Driven two-mode Jaynes–Cummings model: fourth level of a sector

A doublet (σz = ±1, σ₊ = σ₋† = |↑⟩⟨↓|) couples to untruncated oscillators a and b. In units of a's quantum,
H = a†a + 1.5b†b + 1.5σz + 0.4(abσ₊ + a†b†σ₋) + (σ₊ + σ₋).
Enclose the fourth-lowest eigenvalue E among the states that H connects to |0,0,↓⟩ (no quanta in a, none in b).

Bounds are rounded outwards (lower ones down, upper ones up). Gaps and percentage errors come from the printed numbers.

abσ₊ annihilates |0,0,↓⟩, and σ₊ and a†b†σ₋ alternately generate |0,0,↓⟩, |0,0,↑⟩, |1,1,↓⟩, |1,1,↑⟩, |2,2,↓⟩, …. In this chain d(n) = ⟨n|H|n⟩ and β(n) = ⟨n−1|H|n⟩², counting sites from 0.
|j,j,↓⟩: d(2j) = j + 1.5j − 1.5 = 2.5j − 1.5, β(2j) = 0.16j².
|j,j,↑⟩: d(2j+1) = j + 1.5j + 1.5 = 2.5j + 1.5, β(2j+1) = 1.
Thus d = −1.5, 1.5, 1, 4, 3.5, 6.5, 6, 9, … and β = 0, 1, 0.16, 1, 0.64, 1, 1.44, 1, ….

For any weight q > 0, a link can lower the energy by at most qψ(n)² + (β/q)ψ(n−1)², by a completed square. So H ≥ diag R, with R(n) = d(n) − q(n) − β(n+1)/q(n+1) and q(0) = 0. For the tail, q(2j) = 0.8j and q(2j+1) = 2.5 give
R(2j) = 2.5j − 1.5 − 0.8j − 0.4 = 1.7j − 1.9,
R(2j+1) = 2.5j + 1.5 − 2.5 − 0.2(j+1) = 2.3j − 1.2.
Beyond site 7, R(n) ≥ R(8) = 4.9 ≥ x = 2.824, so there the pivots of H − x, eliminated inwards by p(n) = d(n) − x − β(n+1)/p(n+1), are at least q(n). From q(8) = 3.2, rounding down:
p(7): 6.176 − 2.56/3.2 → 5.376
p(6): 3.176 − 1/5.376 → 2.989
p(5): 3.676 − 1.44/2.989 → 3.194
p(4): 0.676 − 1/3.194 → 0.362
p(3): 1.176 − 0.64/0.362 → −0.592
p(2): −1.824 + 1/0.592 → −0.135
p(1): −1.324 + 0.16/0.135 → −0.139
p(0): −4.324 + 1/0.139 → 2.87
With three negative pivots, Sylvester's law of inertia allows at most three levels below x, so E ≥ 2.824.

Cutting the chain after site 7 can only raise each level (Ritz). At x = 2.827, rounding up:
p(7): 6.173 → 6.173
p(6): 3.173 − 1/6.173 → 3.012
p(5): 3.673 − 1.44/3.012 → 3.195
p(4): 0.673 − 1/3.195 → 0.361
p(3): 1.173 − 0.64/0.361 → −0.599
p(2): −1.827 + 1/0.599 → −0.157
p(1): −1.327 + 0.16/0.157 → −0.307
p(0): −4.327 + 1/0.307 → −1.069
Four are negative, so E < 2.827.

Likewise, with more digits and enough sites to converge, for levels 1 to 5:
level | uncoupled | lower | upper
1 | −1.5 | −1.8080 | −1.8079
2 | 1 | 0.5733 | 0.5734
3 | 1.5 | 1.8998 | 1.8999
4 | 3.5 | 2.8254 | 2.8255
5 | 4 | 4.5510 | 4.5511
Levels 3 and 4 stay at least 0.925 apart.

Levels 3 to 5 have the mean spacing D ≈ 1.33. Each row is a separate certificate, whose pivots keep more digits than the worked ones.
last site kept | lower (pivots) | upper (chain cut there) | gap/D | time
3 | 1.50 (tail) | 4.31 | 2.1 | 3 ms
4 | 2.75 | 3.07 | 0.24 | 3 ms
5 | 2.816 | 2.856 | 0.030 | 3 ms
7 | 2.82528 | 2.82556 | 2.1e-4 | 2 ms
8 | 2.825398 | 2.825411 | 9.8e-6 | 2 ms
10 | 2.825407017 | 2.825407029 | 9.0e-9 | 3 ms
(tail): set by the least R further out.

The uncertified eigenvector's largest weights are 71.4% on |2,2,↓⟩, 14.6% on |1,1,↑⟩ and 7.0% on |2,2,↑⟩, with ⟨a†a⟩ ≈ 1.80, ⟨b†b⟩ ≈ 1.80 and ⟨σz⟩ ≈ −0.554. Second-order perturbation theory about site 4 gives 3.5 − 0.64/0.5 − 1/3 ≈ 1.887, which is too low by 71% of D.